Weighted cluster bounds for the extended Hubbard model on the simple hexagonal lattice at n = 1

Spin-½ electrons move on an infinite three-dimensional lattice. The bond vectors, in the lattice basis, are of two types:
  α: (1,0,0), (0,1,0), (1,1,0)
  β (between layers): (0,0,1)
Each site has eight bonds.

  H = Σ_bonds [−t T_ij + V q_i q_j] + Σ_sites (U/2) q_i²,

with T_ij = Σ_σ (c†_iσ c_jσ + h.c.) and q_i = n_i − 1. Here t = 1, V = −0.5 and U = 16. There is n = 1 electron per site, and e is the ground-state energy per site. How well do clusters of 2 to 9 sites bound e from below?

Bounds are rounded outwards (lower ones down, upper ones up), and levels are rounded down unless marked “about”. Unless stated otherwise, gaps and percentages come from the printed numbers.

Single bonds. Sharing each site's terms equally among its bonds writes H as a sum of two-site operators h.
  α, 3 per cell: h = −T_12 − 0.5 q_1 q_2 + (q_1² + q_2²). Its covalent and even ionic singlets form [[0, −2], [−2, 2.5]]. With N = 0 to 4 electrons the lowest levels are 1.5, 0, 1.25 − 0.25√89 ≥ −1.1085, 0 and 1.5.
  β, 1 per cell: the same h as α.
The minima add, so e ≥ 3 × (−1.1085) − 1.1085 = −4.4340.

Upper bounds come from trial states. Uncorrelated sites, filled at random so as to minimize just the on-site terms, have energy 0. A Hartree–Fock state in a doubled cell (local spins up to 0.48, hardly any net spin) gives e ≤ −0.3519. Separate rods holding 5/8 of the bonds, in matrix-product states of bond dimension 50, give e ≤ −0.2738. A gap is the distance from a lower bound to −0.3519, relative to the energy 0.3519 gained over the uncorrelated sites.

Anderson's clusters. Averaging a ground state over the lattice's symmetries keeps its energy and gives equivalent terms equal means. So if a cluster operator h has the same total coefficient, for each type of term, as one cell of H − μ Σ q_i, then e = ⟨h⟩, which is at least the lowest level λ of h over all sectors of particle number and Sᶻ. Each bound has its own best μ, and a cluster's means refer to a mixture of the lowest states of h with the right density. The table gives the lower bound on e when each total is shared equally, and when the shares are optimized. Sites are named by position, so 100 is the site at (1,0,0).
row | sites | shape | bonds | largest sector | equal weights | optimized | gap | seconds
(a) | 000 001 010 | path | 1α 1β | 9 | −3.6551 | −3.1305 | 790% | <0.1
(b) | 000 001 010 011 | 4-ring | 2α 2β | 36 | −2.9340 | −2.9340 | 734% | <0.1
(c) | 000 001 010 110 | triangle, one dangling site | 3α 1β | 36 | −1.9544 | −1.5679 | 346% | <0.1
(d) | 000 001 010 011 110 | triangle, 4-ring | 4α 2β | 100 | −1.6056 | −1.3428 | 282% | 0.2
(e) | 000 001 010 100 110 | two triangles, one dangling site | 5α 1β | 100 | −1.7401 | −1.2555 | 257% | 0.3
(f) | 000 001 010 011 110 111 | two triangles, three 4-rings | 6α 3β | 400 | −1.1773 | −1.1773 | 235% | 0.1
(g) | 001 010 011 021 111 121 | three triangles, one dangling site | 7α 1β | 400 | −1.7683 | −1.1189 | 218% | 0.8
(h) | 000 001 010 011 100 110 111 | three triangles, three 4-rings | 8α 3β | 1225 | −1.1222 | −1.0033 | 185% | 2
(i) | 001 011 101 110 111 121 211 | four triangles, one dangling site | 9α 1β | 1225 | −1.7533 | −1.0234 | 191% | 3
(j) | 000 001 010 011 100 101 110 111 | four triangles, five 4-rings | 10α 4β | 4900 | −1.0566 | −0.9385 | 167% | 3
(k) | 001 011 101 110 111 121 211 221 | six triangles, one dangling site | 12α 1β | 4900 | −1.7524 | −0.9337 | 165% | 4
(l) | 001 011 101 110 111 112 121 211 221 | six triangles, two dangling sites | 12α 2β | 15876 | −1.3398 | −0.7349 | 109% | 27
With equal weights (g), (i), (k) and (l) each lose to some smaller cluster. Optimized, (h) with 7 sites beats every equal-weight row. At equal size, optimized (g) beats (f) and (k) beats (j) despite having fewer bonds.

Number the sites as listed, from 1. Row (a) has bonds α 13, β 12. Its optimized weights, at μ = 0, round to
  h = −3 T_13 − T_12 + 5.52 q_1² − 0.01 q_2² + 2.49 q_3² − 1.5 q_1 q_3 − 0.5 q_1 q_2.
With 0, 1, 2, … electrons the lowest levels are about 6.00, 0.38, −3.132, −3.130, −3.132, 0.38, 6.00. The proved minimum gives e ≥ −3.1325. A separate certificate, not shown, has less rounded coefficients, and its own minimum over all particle numbers gives −3.1305.

Row (e) has bonds α 13 14 15 35 45, β 12. Its optimized weights, at μ = −0.11, round to
  h = −1.42(T_13 + T_14)/2 − 0.98 T_15 − 0.6(T_35 + T_45)/2 − T_12 + 5.59 q_1² + 1.04 q_2² + 0.5(q_3² + q_4²)/2 + 0.87 q_5² + 0.5(q_1 q_3 + q_1 q_4)/2 − 0.53 q_1 q_5 − 1.47(q_3 q_5 + q_4 q_5)/2 − 0.5 q_1 q_2 + 0.11 q_1 + 0.28 q_2 − 0.19(q_3 + q_4)/2 − 0.09 q_5.
The levels are about 5.89, 0.40, −0.99, −1.256, −1.244, −1.258, −1.254, −1.11, −1.258, 0.44, 6.11. The proved minimum gives e ≥ −1.2585. A separate certificate with less rounded coefficients gives −1.2555.

Row (g) has bonds α 13 15 34 35 36 46 56, β 23. Its optimized weights, at μ = −0.08, round to
  h = −1.06(T_13 + T_34)/2 − 0.29(T_15 + T_46)/2 − 1.44(T_35 + T_36)/2 − 0.21 T_56 − T_23 + 0.49(q_1² + q_4²)/2 + 0.99 q_2² + 5.72 q_3² + 0.8(q_5² + q_6²)/2 + 0.63(q_1 q_3 + q_3 q_4)/2 − 0.8(q_1 q_5 + q_4 q_6)/2 − 0.72(q_3 q_5 + q_3 q_6)/2 − 0.61 q_5 q_6 − 0.5 q_2 q_3 + 0.03(q_1 + q_4)/2 + 0.16 q_2 + 0.07 q_3 − 0.18(q_5 + q_6)/2.
The levels are about 5.92, 0.39, −0.95, −1.122, −1.080, −1.103, −1.123, −1.085, −1.07, −1.090, −1.112, 0.43, 6.08. The proved minimum gives e ≥ −1.1226. A separate certificate with less rounded coefficients gives −1.1189.

Row (k) has bonds α 12 13 15 25 26 35 37 56 57 58 68 78, β 45. In its certificate, at μ = 0.04, h is the sum over rows of the coefficient times the average of the operators.
operators | equal share | mean at equal shares (uncertified) | optimized coefficient, rounded
T_ij on α bonds, total −3:
  T_12, T_13, T_26, T_37, T_68, T_78 | 1/2 | 0.62 | −0.37
  T_15, T_25, T_35, T_56, T_57, T_58 | 1/2 | 0.21 | −2.63
q_i², total 8:
  q_1², q_2², q_3², q_6², q_7², q_8² | 3/4 | 0.08 | 1.07
  q_4² | 1/8 | 0.25 | 1.01
  q_5² | 1/8 | 0.26 | 5.92
q_i q_j on α bonds, total −1.5:
  q_1 q_2, q_1 q_3, q_2 q_6, q_3 q_7, q_6 q_8, q_7 q_8 | 1/2 | −0.03 | −1.15
  q_1 q_5, q_2 q_5, q_3 q_5, q_5 q_6, q_5 q_7, q_5 q_8 | 1/2 | −0.01 | −0.35
q_i, total −0.04:
  q_1, q_2, q_3, q_6, q_7, q_8 | 3/4 | −0.01 | −0.08
  q_4 | 1/8 | 0.03 | 0.03
  q_5 | 1/8 | 0.01 | 0.01
The terms that leave no choice add −T_45 − 0.5 q_4 q_5.
The levels are about 6.04, 0.57, −0.82, −0.933, −0.85, −0.87, −0.886, −0.924, −0.934, −0.897, −0.87, −0.85, −0.85, −0.85, −0.935, 0.48, 5.96. The proved minimum gives e ≥ −0.9355. A separate certificate with less rounded coefficients gives −0.9337. Equal weights let ⟨T_12⟩ exceed ⟨T_15⟩ by 0.41, and the optimum brings both to about 0.35.

Reweighting (k) gains 0.8187, or 58% of its gap at equal weights. By the unrounded bounds of separate runs, reweighting only q_i² gives 23% of that gain, only T_ij gives 20%, only q_i q_j gives 8% and only q_i gives 3%. Reweighting all but q_i² gives 24%, all but T_ij gives 44%, all but q_i q_j gives over 99% and all but q_i gives over 99%.

The gap 0.5818 of (k) splits among the terms of H by the difference of their uncertified means:
term | coefficient per site | mean in the bound | in the best trial state | part of the gap
T_ij on α bonds | −3 | 0.3523 | 0.1521 | 0.601
T_ij on β bonds | −1 | 0.8574 | 0.2284 | 0.629
q_i² | 8 | 0.1174 | 0.0404 | −0.616
q_i q_j on α bonds | −1.5 | −0.0110 | −0.0044 | −0.010
q_i q_j on β bonds | −0.5 | −0.0509 | −0.0065 | −0.022

Result: −0.7349 ≤ e ≤ −0.3519, a gap of 109%. The lower bound comes from row (l), by a separate certificate that is not shown.